Beyond T2 with three-electron density matrices: nitrosyl cyanide (NCNO) with C–N1 at 1.9 Å, (6e, 6o)

The model geometry is planar Cs, with these bond lengths in Å: N1–O 1.20; C–N1 1.31; C–N2 1.16. Angles: O–N1–C 130°, N2–C–N1 162°. Dihedral: O–N1–C–N2 180°. From there C–N1 is set to 1.9 Å, the pieces moving rigidly. H is the Coulomb Hamiltonian of 6 electrons in the 6 natural orbitals of a ¹A′ CASSCF/def2-SVP solution, with 11 inner orbitals (10 a′, 1 a″) kept full. This finite model is defined by its integrals in double precision, and its lower bounds say nothing about the continuum.

Orbitals (Cs labels; main atomic weights):
1 (a′): σ(N1–O); O 2p 55%, N1 2p 38%
2 (a″): π(N1–O); O 2p 57%, N1 2p 42%
3 (a′): σ(C–N1); N1 2p 43%, C 2p 29%
4 (a′): σ*(C–N1); N1 2p 45%, C 2s 20%, C 2p 19%
5 (a″): π*(N1–O); N1 2p 56%, O 2p 41%
6 (a′): σ*(N1–O); N1 2p 38%, O 2p 30%

The determinant Φ with occupations |222000⟩ lies at −221.2205 hartree. E is H's lowest singlet eigenvalue, in millihartree (mEh) from there, and −E will be called the correlation energy. How much of the gap that the two-electron conditions leave do the four three-electron conditions close, and which of them matter?

Energy bounds are rounded outwards (lower ones down, upper ones up). The gaps and percentages that follow come from the printed numbers, except the last sentence's shares, which are rounded to add up to 100%.

⟨H⟩ is linear in the one- and two-electron density matrices (the moments), so its minimum under conditions that every state obeys is a lower bound, here certified in interval arithmetic. The minimizing moments are called the optimum. With annihilators a, occupations n = a†a and their total N, ⟨B†B⟩ ≥ 0 for any linear combination B of monomials aa (D), a†a† (Q) or a†a (G). For aaa (T1) or a†aa (T2), the three-electron terms cancel in ⟨B†B + BB†⟩ ≥ 0. The moments are spin-invariant, and obey the sum rules ⟨X(N − 6)⟩ = ⟨XS_z⟩ = 0 for X = 1 or a†a.

Full CI (95 ¹A′ functions) gives a state Ψ with the leading weights |222000⟩ 0.882, |220200⟩ 0.056, |202020⟩ 0.037, |112011⟩ 0.013, |022002⟩ 0.0047, |200220⟩ 0.0023. Ψ proves E ≤ −148.0345 and is numerically exact, so a lower bound's gap to that is its own slack. With two-electron moments alone:
conditions | E ≥ | gap | gap over −E | seconds
DQG | −154.52 | 6.4855 | 4.4% | 0.2
DQG+T1 | −150.38 | 2.3455 | 1.6% | 0.2
DQG+T1+T2 | −148.431 | 0.3965 | 0.27% | 0.9

T1 and T2 each ask only that a sum of two squares be positive. With three-electron moments as further unknowns, each square can be held positive alone: ⟨B†B⟩ ≥ 0 for B of type aaa (D3) and a†a†a† (Q3), which add up to T1, and a†aa (E3) and a†a†a (F3), which add up to T2. The sum rules, now also with X = a†a†aa, tie the 20 electron triples to the 15 pairs. The unknowns grow from 204 to 1,579, and the new conditions are matrices of these sizes, by spatial symmetry.
operators | a′ | a″
D3, Q3, spin 1/2 | 36 | 34
D3, Q3, spin 3/2 | 8 | 12
E3, F3, spin 1/2 | 112 | 104
E3, F3, spin 3/2 | 44 | 46

Each line below adds some of them to DQG+T1+T2. An eigenvalue is the least value of a condition's mean square over B with coefficients of norm 1, and the last column has those below −10⁻⁵ of the conditions left out, at the optimum found. That optimum is uncertified. Its three-electron moments do not enter ⟨H⟩ and need not be unique, so one violated inequality can sometimes be mended at no cost, even where the whole condition cannot.
added | E ≥ | gap over −E | share of the DQG+T1+T2 gap closed | seconds | eigenvalues
D3 and Q3 | −148.430 | 0.27% | 0.3% | 18 | E3 −0.0030, F3 −0.0032
E3 | −148.0611 | 0.018% | 93% | 21 | Q3 −0.00042, F3 −0.00061
F3 | −148.0690 | 0.023% | 91% | 13 | D3 −0.00030, E3 −0.00052
E3 and F3 | −148.0419 | 0.0050% | 98% | 17 | –
all four | −148.0416 | 0.0048% | 98% | 17 | –

With D3 and Q3, the optimum violates F3, for example on orbitals 1 [σ(N1–O)], 2 [π(N1–O)], 4 [σ*(C–N1)], 5 [π*(N1–O)] and 6 [σ*(N1–O)]. Take B₁ = a†₂↑a†₆↑a₁↓, B₂ = a†₄↑a†₅↑a₄↓ and B₃ = a†₁↑a†₂↑a₆↓.
rounded mean of | Ψ | optimum
B₁†B₁ = n₁↓(1−n₂↑)(1−n₆↑) = n₁↓ − n₁↓n₂↑ − n₁↓n₆↑ + n₁↓n₂↑n₆↑ | 0.03990 | 0.03996
B₂†B₂ = (1−n₄↑)n₄↓(1−n₅↑) | 0.00076 | 0.00104
B₃†B₃ = (1−n₁↑)(1−n₂↑)n₆↓ | 0.00079 | 0.00066
B₁†B₂ = a†₁↓a₆↑a₂↑a†₄↑a†₅↑a₄↓ = −a†₁↓a†₄↑a†₅↑a₆↑a₄↓a₂↑ | −0.00013 | −0.00017
B₁†B₃ = (1−n₂↑)a†₁↑a†₁↓a₆↓a₆↑ | −0.00545 | −0.00490
B₂†B₃ = a†₄↓a₅↑a₄↑a†₁↑a†₂↑a₆↓ = a†₁↑a†₂↑a†₄↓a₆↓a₅↑a₄↑ | −0.00004 | −0.00078
For B = B₁ + 3B₂ + 6B₃, the last column gives ⟨B†B⟩ = 0.03996 + 9×0.00104 + 36×0.00066 − 6×0.00017 − 12×0.00490 − 36×0.00078 = −0.01482, against 0.00756 in Ψ. T2 lets this pass, because the optimum's ⟨BB†⟩ is about 33, which makes up for it. Imposing this 3×3 block alone gains next to nothing.

With E3, the optimum violates F3, for example on orbitals 1 [σ(N1–O)], 2 [π(N1–O)], 3 [σ(C–N1)], 4 [σ*(C–N1)] and 6 [σ*(N1–O)]. Take B₁ = a†₆↑a†₆↓a₂↓, B₂ = a†₄↑a†₄↓a₂↓, B₃ = a†₃↑a†₃↓a₂↓ and B₄ = a†₁↑a†₁↓a₂↓.
rounded mean of | Ψ | optimum
B₁†B₁ = n₂↓(1−n₆↑)(1−n₆↓) = n₂↓ − n₂↓n₆↑ − n₂↓n₆↓ + n₂↓n₆↑n₆↓ | 0.93894 | 0.93891
B₂†B₂ = n₂↓(1−n₄↑)(1−n₄↓) | 0.89270 | 0.89265
B₃†B₃ = n₂↓(1−n₃↑)(1−n₃↓) | 0.05691 | 0.05691
B₄†B₄ = (1−n₁↑)(1−n₁↓)n₂↓ | 0.00559 | 0.00557
B₁†B₂ = n₂↓a†₄↑a†₄↓a₆↓a₆↑ | 0.00126 | 0.00130
B₁†B₃ = n₂↓a†₃↑a†₃↓a₆↓a₆↑ | −0.00296 | −0.00301
B₁†B₄ = n₂↓a†₁↑a†₁↓a₆↓a₆↑ | −0.06831 | −0.06837
B₂†B₃ = n₂↓a†₃↑a†₃↓a₄↓a₄↑ | −0.22477 | −0.22480
B₂†B₄ = n₂↓a†₁↑a†₁↓a₄↓a₄↑ | −0.00786 | −0.00812
B₃†B₄ = n₂↓a†₁↑a†₁↓a₃↓a₃↑ | 0.00191 | 0.00177
For B = 2B₁ + 8B₂ + 31B₃ + 25B₄, the last column gives ⟨B†B⟩ = 4×0.93891 + 64×0.89265 + 961×0.05691 + 625×0.00557 + 32×0.00130 − 124×0.00301 − 100×0.06837 − 496×0.22480 − 400×0.00812 + 1550×0.00177 = −0.11694, against 0.24568 in Ψ. T2 lets this pass, because the optimum's ⟨BB†⟩ is about 62, which makes up for it. Imposing this 4×4 block alone gains next to nothing.

With F3, the optimum violates E3, for example on orbitals 1 [σ(N1–O)], 2 [π(N1–O)], 3 [σ(C–N1)], 4 [σ*(C–N1)], 5 [π*(N1–O)] and 6 [σ*(N1–O)]. Take B₁ = a†₆↓a₃↓a₃↑, B₂ = a†₆↓a₄↓a₄↑, B₃ = a†₆↓a₅↓a₂↑ and B₄ = a†₁↓a₅↓a₅↑.
rounded mean of | Ψ | optimum
B₁†B₁ = n₃↑n₃↓(1−n₆↓) = n₃↑n₃↓ − n₃↑n₃↓n₆↓ | 0.925786 | 0.925732
B₂†B₂ = n₄↑n₄↓(1−n₆↓) | 0.058728 | 0.058752
B₃†B₃ = n₂↑n₅↓(1−n₆↓) | 0.005247 | 0.005256
B₄†B₄ = (1−n₁↓)n₅↑n₅↓ | 0.001040 | 0.001068
B₁†B₂ = (1−n₆↓)a†₃↑a†₃↓a₄↓a₄↑ | −0.232731 | −0.232744
B₁†B₃ = (1−n₆↓)a†₃↑a†₃↓a₅↓a₂↑ | 0.000013 | 0.000012
B₁†B₄ = a†₃↑a†₃↓a₆↓a†₁↓a₅↓a₅↑ = −a†₁↓a†₃↑a†₃↓a₆↓a₅↓a₅↑ | −0.000391 | −0.000544
B₂†B₃ = (1−n₆↓)a†₄↑a†₄↓a₅↓a₂↑ | 0.000025 | 0.000066
B₂†B₄ = a†₄↑a†₄↓a₆↓a†₁↓a₅↓a₅↑ = −a†₁↓a†₄↑a†₄↓a₆↓a₅↓a₅↑ | 0.000089 | −0.000182
B₃†B₄ = n₅↓a†₁↓a†₂↑a₆↓a₅↑ | 0.001970 | 0.001994
For B = 2B₁ + 8B₂ − 3B₃ + 7B₄, the last column gives ⟨B†B⟩ = 4×0.925732 + 64×0.058752 + 9×0.005256 + 49×0.001068 − 32×0.232744 − 12×0.000012 − 28×0.000544 − 48×0.000066 − 112×0.000182 − 42×0.001994 = −0.007792, against 0.027451 in Ψ. T2 lets this pass, because the optimum's ⟨BB†⟩ is about 44, which makes up for it. Imposing this 4×4 block alone gains next to nothing.

The optima can be compared with Ψ. In this selection, n with no arrow counts both spins, and S is an orbital's spin.
rounded mean of | Ψ | all four | DQG+T1+T2 | DQG
n₁ | 1.972 | 1.972 | 1.971 | 1.969
n₂ | 1.904 | 1.904 | 1.904 | 1.894
n₃ | 1.878 | 1.878 | 1.878 | 1.872
n₄ | 0.123 | 0.123 | 0.123 | 0.127
n₅ | 0.096 | 0.096 | 0.096 | 0.108
n₆ | 0.027 | 0.027 | 0.027 | 0.030
a†₄↑a†₄↓a₃↓a₃↑ | −0.236 | −0.236 | −0.236 | −0.238
a†₅↑a†₅↓a₂↓a₂↑ | −0.193 | −0.193 | −0.193 | −0.203
a†₆↑a†₆↓a₁↓a₁↑ | −0.074 | −0.074 | −0.075 | −0.082
S₂·S₅ | −0.009 | −0.009 | −0.009 | −0.007
S₁·S₆ | −0.009 | −0.009 | −0.009 | −0.009

So −148.0416 ≤ E ≤ −148.0345. The three-electron conditions divide the gap by about 0.3965/0.0071 = 56, for 19 times the run time. What is left is the sum of the certificate's squares in Ψ. In the one found, before rounding, F3 holds 50%, E3 holds 47% and the others 3%.